Onsager's bound for Bi⁴⁵⁺

In atomic units and in the continuum, 38 electrons around a fixed charge 83 have H = Σ (pᵢ²/2 − 83/rᵢ) + Σ 1/rᵢⱼ, with 703 pairs. Bound the lowest energy E.

Final and intermediate bounds are rounded outwards (lower ones down, upper ones up), with their coefficients rounded in the safe direction. Gaps and percentages come from the printed numbers.

1. Bare shells. The repulsion is positive and can be dropped. The levels −6889/(2n²), with 2n² places each, fill as 2, 8, 18, 10, so E ≥ −(6889/2)·(2 + 8/4 + 18/9 + 10/16) = −365117/16 ≥ −22820.

2. Screened shells. Let v = δ/(e^(δr) − 1). Lowering the centrifugal 1/r² to v² + δv makes −83v solvable (Eckart), with levels −(83/n − nδ/2)²/2 for all ℓ < n. Once n²δ ≥ 166 a level counts as 0, which is higher. Their filled sum is at least
S = −(83 − δ/2)² − 4(83/2 − δ)² − 9(83/3 − 3δ/2)² = −20667 + 1162δ − 49δ²/2, if δ ≥ 83/8, which unbinds n = 4 and leaves 10 of the 38 at zero energy.
A cloud with potential Q(1/r − v) turns p²/2 − 83/r into Q/83 of the screened operator plus 1 − Q/83 of the bare one, and each is filled separately.

3. Onsager's inequality. The kernel (1 − e^(−μr))/r < 1/r is positive definite, and completing its square about a potential u(r)/r with u(0) = 0 gives Σ 1/rᵢⱼ ≥ Σ u(rᵢ)/rᵢ − ½∫(u′² + u″²/μ²)dr − 19μ. For u = Q(1 − rv) the integral term is Q²(δ + δ³/(5μ²))(15 − π²)/36, and (15 − π²)/36 < 1/7. The best μ/δ is near (2Q²/665)^(1/3). Here and below, the rows show the best Q from a scan of integers, and a few others.
Q = 19, μ = δ: E ≥ (19/83)S − (64/83)·22820 − (361/7 + 361/(35·1²) + 38·1/2)δ ≥ −22328 + 185.1δ − 5.609δ², at least −20803 for δ = 17.
Q = 28, μ = 1.3δ: E ≥ (28/83)S − (55/83)·22820 − (784/7 + 784/(35·1.3²) + 38·1.3/2)δ ≥ −22094 + 242.0δ − 8.266δ², at least −20324 for δ = 15.
Q = 38, μ = 1.6δ: E ≥ (38/83)S − (45/83)·22820 − (1444/7 + 1444/(35·1.6²) + 38·1.6/2)δ ≥ −21835 + 279.1δ − 11.22δ², at least −20102 for δ = 12.
Q = 43, μ = 1.8δ: E ≥ (43/83)S − (40/83)·22820 − (1849/7 + 1849/(35·1.8²) + 38·1.8/2)δ ≥ −21705 + 287.3δ − 12.70δ², at least −20082 for δ = 11.

4. A trial state. For this bound, take the filling 1s² 2p⁶ 2s² 3d¹⁰ 3s² 3p⁶ 4f¹⁰, which needn't be the atom's own. Average over determinants and drop exchange. By Newton's theorem each pair repels by at most ⟨1/r⟩ of its later member, so each subshell sees a point charge Z* and can be hydrogenic. Within a nodeless one there is a further factor 1 − C(4n, 2n)/16ⁿ, at most 5/8 for 1s, 0.73 for 2p, 0.78 for 3d and 0.81 for 4f. Some combination of hydrogenic 2p and 3p is orthogonal to the 2p already chosen, and serves as 3p with energy at most −Z*²/18; likewise for 2s and 3s.
1s²: Z* = 83 − 5/16 = 82.6875, energy −2·82.6875²/2 ≤ −6837
2p⁶: Z* = 83 − 2 − 2.5·0.73 = 79.175, energy −6·79.175²/8 ≤ −4701
2s²: Z* = 83 − 8 − 0.5 = 74.5, energy −2·74.5²/8 ≤ −1387
3d¹⁰: Z* = 83 − 10 − 4.5·0.78 = 69.49, energy −10·69.49²/18 ≤ −2682
3s²: Z* = 83 − 20 − 0.5 = 62.5, energy −2·62.5²/18 ≤ −434
3p⁶: Z* = 83 − 22 − 2.5 = 58.5, energy −6·58.5²/18 ≤ −1140
4f¹⁰: Z* = 83 − 28 − 4.5·0.81 = 51.355, energy −10·51.355²/32 ≤ −824
The sum gives E ≤ −18005.

Result: −20082 ≤ E ≤ −18005. Relative to the trial state's total binding, 18005, the gaps are 26.7% (no repulsion) and 11.5% (Onsager). Screening with Q = 43 closes 56.9% of the first gap.

Uncertified slack: at Q = 43 and δ = 11 the true one-particle levels are 1s² −3215.8, 2s² −655.7, 2p⁶ −650.7, 3s² −214.2, 3p⁶ −209.8, 3d¹⁰ −200.7, 4s² −90.0, 4p⁶ −87.0, 4d² −80.9. They sum to about −16205, against (43/83)S − (40/83)·22820 ≈ −16618, so step 2 loses 413. A numerical mean field with exchange gives −18731, which is 726 below the trial bound. That leaves 938 of the gap 2077 to Onsager's step and that estimate's own error.

Rescaling step 1 shows that a state with kinetic energy T has a nuclear attraction of at most 2√(22820T). In the state of energy E, T = −E ≥ 18005 by the virial theorem, and the repulsion is the attraction less 2T. That falls with T here, so ⟨Σ 1/rᵢⱼ⟩ ≤ 2√(22820·18005) − 2·18005 ≤ 4540.

Second case. Onsager's bound for Cm⁵⁸⁺. 38 electrons around a fixed charge 96 have H = Σ (pᵢ²/2 − 96/rᵢ) + Σ 1/rᵢⱼ, with 703 pairs.

1. Bare shells. The levels −4608/n², with 2n² places each, fill as 2, 8, 18, 10, so E ≥ −4608·(2 + 8/4 + 18/9 + 10/16) = −30528.

2. Screened shells. Their filled sum is at least
S = −(96 − δ/2)² − 4(48 − δ)² − 9(32 − 3δ/2)² = −27648 + 1344δ − 49δ²/2, if δ ≥ 12, which unbinds n = 4 and leaves 10 of the 38 at zero energy.

3. Onsager's inequality. The kernel (1 − e^(−μr))/r < 1/r is positive definite, and completing its square about a potential u(r)/r with u(0) = 0 gives Σ 1/rᵢⱼ ≥ Σ u(rᵢ)/rᵢ − ½∫(u′² + u″²/μ²)dr − 19μ. The best μ/δ is near (2Q²/665)^(1/3).
Q = 19, μ = δ: E ≥ (19/96)S − (77/96)·30528 − (361/7 + 361/(35·1²) + 38·1/2)δ ≥ −29958 + 185.1δ − 4.849δ², at least −28192 for δ = 19.
Q = 28, μ = 1.3δ: E ≥ (7/24)S − (17/24)·30528 − (784/7 + 784/(35·1.3²) + 38·1.3/2)δ ≥ −29688 + 242.0δ − 7.146δ², at least −27640 for δ = 17.
Q = 38, μ = 1.6δ: E ≥ (19/48)S − (29/48)·30528 − (1444/7 + 1444/(35·1.6²) + 38·1.6/2)δ ≥ −29388 + 279.1δ − 9.698δ², at least −27382 for δ = 14.
Q = 43, μ = 1.8δ: E ≥ (43/96)S − (53/96)·30528 − (1849/7 + 1849/(35·1.8²) + 38·1.8/2)δ ≥ −29238 + 287.3δ − 10.98δ², at least −27359 for δ = 13.

4. A trial state.
1s²: Z* = 96 − 5/16 = 95.6875, energy −2·95.6875²/2 ≤ −9156
2p⁶: Z* = 96 − 2 − 2.5·0.73 = 92.175, energy −6·92.175²/8 ≤ −6372
2s²: Z* = 96 − 8 − 0.5 = 87.5, energy −2·87.5²/8 ≤ −1914
3d¹⁰: Z* = 96 − 10 − 4.5·0.78 = 82.49, energy −10·82.49²/18 ≤ −3780
3s²: Z* = 96 − 20 − 0.5 = 75.5, energy −2·75.5²/18 ≤ −633
3p⁶: Z* = 96 − 22 − 2.5 = 71.5, energy −6·71.5²/18 ≤ −1704
4f¹⁰: Z* = 96 − 28 − 4.5·0.81 = 64.355, energy −10·64.355²/32 ≤ −1294
The sum gives E ≤ −24853.

Result: −27359 ≤ E ≤ −24853. Relative to the trial state's total binding, 24853, the gaps are 22.8% (no repulsion) and 10.1% (Onsager). Screening with Q = 43 closes 55.8% of the first gap.

Uncertified slack: at Q = 43 and δ = 13 the true one-particle levels are 1s² −4338.0, 2s² −910.0, 2p⁶ −903.9, 3s² −314.0, 3p⁶ −308.7, 3d¹⁰ −297.8, 4s² −140.7, 4p⁶ −137.1, 4d² −129.7. They sum to about −22741, against (43/96)S − (53/96)·30528 ≈ −23267, so step 2 loses 526. A numerical mean field with exchange gives −25738, which is 885 below the trial bound. That leaves 1095 of the gap 2506 to Onsager's step and that estimate's own error.